Density-matrix conditions for a C₁₀H₁₀ dianion with one square in the extended Hubbard model

The neutral parent is C₁₀H₁₀, with the SMILES [CH2]C=C(C=C)C1=CC([CH2])=C1. Its 10 carbons, numbered in that order, have one π orbital each, and the 10 bonds are 1–2–3–4–5, 6–7–8–9, 3–6, 6–10 and 8–10. The Hamiltonian is H = −t Σ hᵢⱼ + U Σ nᵢ↑nᵢ↓ + V Σ (nᵢ − 1)(nⱼ − 1), where hᵢⱼ = Σσ (c†ᵢσ cⱼσ + h.c.) hops along a bond. Here t = 1, U = 6 and V = 1 on the bonds, so energies are in units of t.

We bound E₀, the lowest energy of this finite lattice model with 12 π electrons and any spin, by minimizing ⟨H⟩ under conditions that every two-electron density matrix obeys. The dual solutions are verified in interval arithmetic.

Bounds are rounded outwards (lower ones down, upper ones up, after a tiny safety margin that can shift even round values). Gaps, gains and their percentages come from the printed numbers.

The Hückel levels are ±2.334, ±1.732, ±1, ±0.742 and 0 (twice), so 12 free electrons close a shell below a gap of 0.742. The best determinant found, which breaks spin symmetry with |n↑ − n↓| up to 0.89, gives E₀ ≤ 6.495 and a Lanczos vector of spin 0 over 44,100 determinants gives E₀ ≤ 5.165, a correlation energy of 1.330.

Averaged over spin rotations and the four permutations of the atoms that preserve H, the one- and two-electron density matrices have 1085 distinct entries, which fix ⟨H⟩ and are tied by ⟨Σnᵢ⟩ = 12 and ⟨c†c(Σnᵢ − 12)⟩ = 0. Condition D asks for ⟨A†A⟩ ≥ 0 for every combination A of products cc, which gives blocks of 55 singlet and 45 triplet pairs. Alone, it lets all 66 electron pairs take the ground state of two electrons with the one-body terms divided by 11, after the products of charges are expanded. That energy is at least −0.7925 for a singlet and −0.7921 for a triplet, so E₀ ≥ 10 + 66×(−0.7925) = −42.3050. This puts 6.75 electrons in one orbital.

Q does the same for c†c†, and G for c†c less a constant, with 100 charge and 100 spin operators. T1 and T2 ask for ⟨A†A + AA†⟩ ≥ 0 with A made of ccc or of c†cc, in which three-electron terms cancel; T2 has 1000 spin-½ and 450 spin-3/2 operators. Symmetry splits the blocks further.

conditions | largest block | seconds | E₀ ≥ | gap/correlation energy
DQ | 32 | 1.8 | 1.743 | 257%
DG | 54 | 4.1 | 2.680 | 187%
DQG | 54 | 4.8 | 4.322 | 63%
DQG + T1 | 147 | 18 | 4.752 | 31%
DQG + T2 terms within a bond | 54 | 5.1 | 4.338 | 62%
DQG + T2 terms on any two atoms | 148 | 8.4 | 4.508 | 49%
DQG + T1 + T2 | 448 | 170 | 4.927 | 18%

The optima found violate the missing conditions by these lowest eigenvalues, for A with a unit vector of coefficients over distinct products of spin orbitals.

optimum | Q (singlet, triplet) | G (charge, spin) | T1 (spin ½, 3/2) | T2 (spin ½, 3/2)
D | −4.8, −4.8 | −29, −34 | −5.0, −5.0 | −34, −34
DQ | imposed | −1.2, −0.43 | −0.42, −0.30 | −1.2, −0.64
DG | −0.22, −0.065 | imposed | −0.21, −0.043 | −0.26, −0.11
DQG | imposed | imposed | −0.075, −0.025 | −0.086, −0.053
DQG + T1 | imposed | imposed | imposed | −0.035, −0.032

A most violated T2 operator at the DQG optimum has 3%, 44% and 53% of its weight on one, two and three atoms. Of the 0.605 that T1 and T2 gain together, T1 alone brings 71% and T2 within bonds 3%. Taking one block out of DQG lowers its unrounded bound by 2.504 for G's charge block, 1.470 for Q's singlets, 0.307 for G's spin block, 0.115 for D's singlets and 0.048 for Q's triplets, and by under 0.001 for D's triplets. Some of the uncertified optimal moments compare with the symmetry-averaged trial state's as follows.

moment | DQ | DQG | all five | trial state
⟨n₁⟩ | 1.300 | 1.185 | 1.161 | 1.145
⟨n₂⟩ | 1.223 | 1.191 | 1.161 | 1.135
⟨n₃⟩ | 1.126 | 1.202 | 1.247 | 1.287
⟨n₆⟩ | 1.115 | 1.203 | 1.175 | 1.117
⟨n₇⟩ | 1.169 | 1.230 | 1.284 | 1.405
⟨n₁↑n₁↓⟩ | 0.304 | 0.201 | 0.187 | 0.174
⟨n₂↑n₂↓⟩ | 0.241 | 0.231 | 0.222 | 0.203
⟨n₃↑n₃↓⟩ | 0.167 | 0.248 | 0.305 | 0.339
⟨n₆↑n₆↓⟩ | 0.140 | 0.242 | 0.236 | 0.209
⟨n₇↑n₇↓⟩ | 0.177 | 0.243 | 0.304 | 0.418
⟨h₁₂⟩ | 0.870 | 1.076 | 1.129 | 1.183
⟨h₂₃⟩ | 0.772 | 0.869 | 0.893 | 0.875
⟨h₃₆⟩ | 0.613 | 0.758 | 0.771 | 0.738
⟨h₆₇⟩ | 0.506 | 0.784 | 0.799 | 0.882
⟨h₇₈⟩ | 0.566 | 0.752 | 0.745 | 0.725
⟨S₁·S₂⟩ | −0.182 | −0.344 | −0.399 | −0.441
⟨S₂·S₃⟩ | −0.189 | −0.207 | −0.154 | −0.134
⟨S₃·S₆⟩ | −0.157 | −0.175 | −0.130 | −0.101
⟨S₆·S₇⟩ | −0.100 | −0.193 | −0.168 | −0.140
natural occupation 5 | 1.380 | 1.601 | 1.642 | 1.720
natural occupation 6 | 1.121 | 1.384 | 1.504 | 1.655
natural occupation 7 | 0.864 | 0.770 | 0.706 | 0.397
natural occupation 8 | 0.634 | 0.495 | 0.408 | 0.347

As the electron number N varies, the first three rungs give these lower bounds.

N | best determinant | trial spin | E₀ ≤ | DQ | DG | DQG | last gap/correlation energy
8 | −5.505 | 0 | −6.835 | −10.257 | −7.793 | −7.678 | 63%
9 | −4.753 | 1/2 | −6.025 | −10.324 | −7.045 | −6.912 | 70%
10 | −3.707 | 1 | −4.562 | −10.001 | −5.089 | −5.026 | 54%
11 | 1.247 | 1/2 | −0.025 | −4.324 | −1.677 | −0.912 | 70%
12 | 6.495 | 0 | 5.165 | 1.743 | 2.680 | 4.322 | 63%